Contact forces on a line: energy bounds for ABC with masses 6 : 3 : 1

Particles on a continuous line, at zero total momentum, have H = Σpᵢ²/2mᵢ − Σgᵢⱼ δ(xᵢ − xⱼ), with ħ = 1, masses m_A = 6, m_B = 3 and m_C = 1, and couplings g_AC = 2, g_BC = −1 and g_AB = 1, 2 or 5. Bound the bottom E of the spectrum of ABC, and test its stability.

Bounds given as decimals are rounded outwards (lower ones down, upper ones up), and decimal values of ε down. Percentages come from the printed numbers.

Pairs. If the kinetic energy is shared out as Σaᵢⱼpᵢⱼ², with pᵢⱼ conjugate to xᵢ − xⱼ, each attractive pair contributes at least −g²/4a. With μ the reduced mass, the naive a = 1/(4μ) drops the pairs' overall motion, and Hall and Post's a = (mᵢ + mⱼ)/(2μΣm) does not. Their optimized version also mixes spectators' momenta into each pᵢⱼ (particles are numbered alphabetically). Percentages are gaps to the best upper bound, relative to its size.
For g_AB = 1, the attractive pairs AB and AC get a = (1/8, 7/24) and E ≥ −2 − 24/7 = −38/7 (173%), or a = (9/40, 49/120) and E ≥ −10/9 − 120/49 ≥ −3.561 (79%). With p₁₂ = (p₁ − p₂)/2 + (25/67)p₃ and p₁₃ = (p₁ − p₃)/2 + (77/188)p₂, the shares can be a = (0.2451, 0.5791), rounded down, and E ≥ −2.747 (38%).
For g_AB = 2, the attractive pairs AB and AC get a = (1/8, 7/24) and E ≥ −8 − 24/7 = −80/7 (142%), or a = (9/40, 49/120) and E ≥ −40/9 − 120/49 ≥ −6.894 (46%). With p₁₂ = (p₁ − p₂)/2 + (4/15)p₃ and p₁₃ = (p₁ − p₃)/2 + (71/156)p₂, the shares can be a = (0.2488, 0.5683), rounded down, and E ≥ −5.779 (22%).
For g_AB = 5, the attractive pairs AB and AC get a = (1/8, 7/24) and E ≥ −50 − 24/7 = −374/7 (109%), or a = (9/40, 49/120) and E ≥ −250/9 − 120/49 ≥ −30.23 (18%). With p₁₂ = (p₁ − p₂)/2 + (3/16)p₃ and p₁₃ = (p₁ − p₃)/2 + (243/496)p₂, the shares can be a = (0.24993, 0.54640), rounded down, and E ≥ −26.84 (5.0%).

Orderings. Cut space into the orderings of the particles, and split each contact's g into shares y and y′ for the two orderings that meet there. In one ordering, give the particles numbers u that step up by y from left to right. Completing the squares |∂ᵢΨ + 2mᵢuᵢΨ|², with Σmu shifted to 0, absorbs those shares and leaves the energy ε = −2[Σmu² − (Σmu)²/Σm], so E ≥ min ε. One choice is y = g/2. Another is Barta's, 2mᵢuᵢ = −∂ᵢ ln ψ for ψ = exp(−Σκᵢⱼ|xᵢ − xⱼ|) with κ = μg, and then ε is ψ's local energy. Mirror images are counted together.
For g_AB = 1, κ = 2 (AB), 12/7 (AC) and −3/4 (BC).
ordering | ε for y = g/2 | 2mu from ψ | its ε
ABC | −21/20 | −26/7, 11/4, 27/28 | −23/8
ACB | −9/4 | −26/7, 69/28, 5/4 | −249/56
BAC | −69/20 | −5/4, 2/7, 27/28 | −41/56
Halving is limited by BAC, where u = (0, 1/2, 3/2) and E ≥ −2[15/4 − (9/2)²/10] = −69/20 (74%). Barta's choice is limited by ACB, and gives E ≥ −249/56 (124%).
For g_AB = 2, κ = 4 (AB), 12/7 (AC) and −3/4 (BC).
ordering | ε for y = g/2 | 2mu from ψ | its ε
ABC | −81/20 | −40/7, 19/4, 27/28 | −389/56
ACB | −9/4 | −40/7, 69/28, 13/4 | −421/56
BAC | −36/5 | −13/4, 16/7, 27/28 | −149/56
Halving is limited by BAC, where u = (0, 1, 2) and E ≥ −2[10 − 8²/10] = −36/5 (52%). Barta's choice is limited by ACB, and gives E ≥ −421/56 (59%).
For g_AB = 5, κ = 10 (AB), 12/7 (AC) and −3/4 (BC).
ordering | ε for y = g/2 | 2mu from ψ | its ε
ABC | −549/20 | −82/7, 43/4, 27/28 | −1745/56
ACB | −9/4 | −82/7, 69/28, 37/4 | −1609/56
BAC | −621/20 | −37/4, 58/7, 27/28 | −1145/56
Halving is limited by BAC, where u = (0, 5/2, 7/2) and E ≥ −2[199/4 − (37/2)²/10] = −621/20 (21%). Barta's choice is limited by ABC, and gives E ≥ −1745/56 (22%).

Best shares. Maximizing min ε, with y + y′ ≥ g at each contact, is a convex problem, whose solution is rounded here. The last column compares its multipliers with the orderings' probabilities in the best one-term trial state, each rounded so that they add up to 1. For g_AB = 1:
ordering | y | ε | probability
ABC | 0.7, −0.15 | −2.141 | 0.240 / 0.230
ACB | 1.11, −0.85 | −2.156 | 0.337 / 0.229
BAC | 0.3, 0.89 | −2.125 | 0.423 / 0.541
So E ≥ −2.156, and with six decimals in y, E ≥ −2.139 (7.6%, 0.05 s).
For g_AB = 2:
ordering | y | ε | probability
ABC | 1.06, −0.25 | −4.870 | 0.400 / 0.363
ACB | 1.48, −0.75 | −4.885 | 0.154 / 0.118
BAC | 0.94, 0.52 | −4.785 | 0.446 / 0.519
So E ≥ −4.885, and with six decimals in y, E ≥ −4.834 (2.3%, 0.02 s).
For g_AB = 5:
ordering | y | ε | probability
ABC | 2.507, −1.161 | −25.61 | 0.469 / 0.455
ACB | 2.187, 0.161 | −25.61 | 0.050 / 0.045
BAC | 2.493, −0.187 | −25.61 | 0.481 / 0.500
So E ≥ −25.61, and with six decimals in y, E ≥ −25.608 (0.19%, 0.02 s).

Upper bounds. The state exp(−Σ c × gap between neighbours) is continuous if each rate c depends only on the two groups that the gap separates, and an ordering then has weight Π1/c, as does its mirror image.
For g_AB = 1, ψ has c = 26/7 (A|BC), 5/4 (B|AC) and 27/28 (C|AB), and the weighted mean of its ε gives E ≤ −1.788. Rates (3.3, 1.4, 1.4) give −1.925, and a sum of six such terms gives −1.987 (2.1 s).
For g_AB = 2, ψ has c = 40/7 (A|BC), 13/4 (B|AC) and 27/28 (C|AB), and the weighted mean of its ε gives E ≤ −4.535. Rates (5.3, 3.7, 1.2) give −4.662, and a sum of six such terms gives −4.724 (0.7 s).
For g_AB = 5, ψ has c = 82/7 (A|BC), 37/4 (B|AC) and 27/28 (C|AB), and the weighted mean of its ε gives E ≤ −25.33. Rates (11, 10, 1) give −25.507, and a sum of six such terms gives −25.560 (0.8 s).

Result. The same method bounds the fragments, whose energies are the break-up thresholds. For g_AB = 1, −2.139 ≤ E ≤ −1.987. The thresholds obey E(AC) ≥ −12/7, E(AB) ≥ −1 and E(BC) ≥ 0, so ABC is stable by at least 0.27. For g_AB = 2, −4.834 ≤ E ≤ −4.724. The thresholds obey E(AB) ≥ −4, E(AC) ≥ −12/7 and E(BC) ≥ 0, so ABC is stable by at least 0.72. For g_AB = 5, −25.608 ≤ E ≤ −25.560. The thresholds obey E(AB) ≥ −25, E(AC) ≥ −12/7 and E(BC) ≥ 0, so ABC is stable by at least 0.56.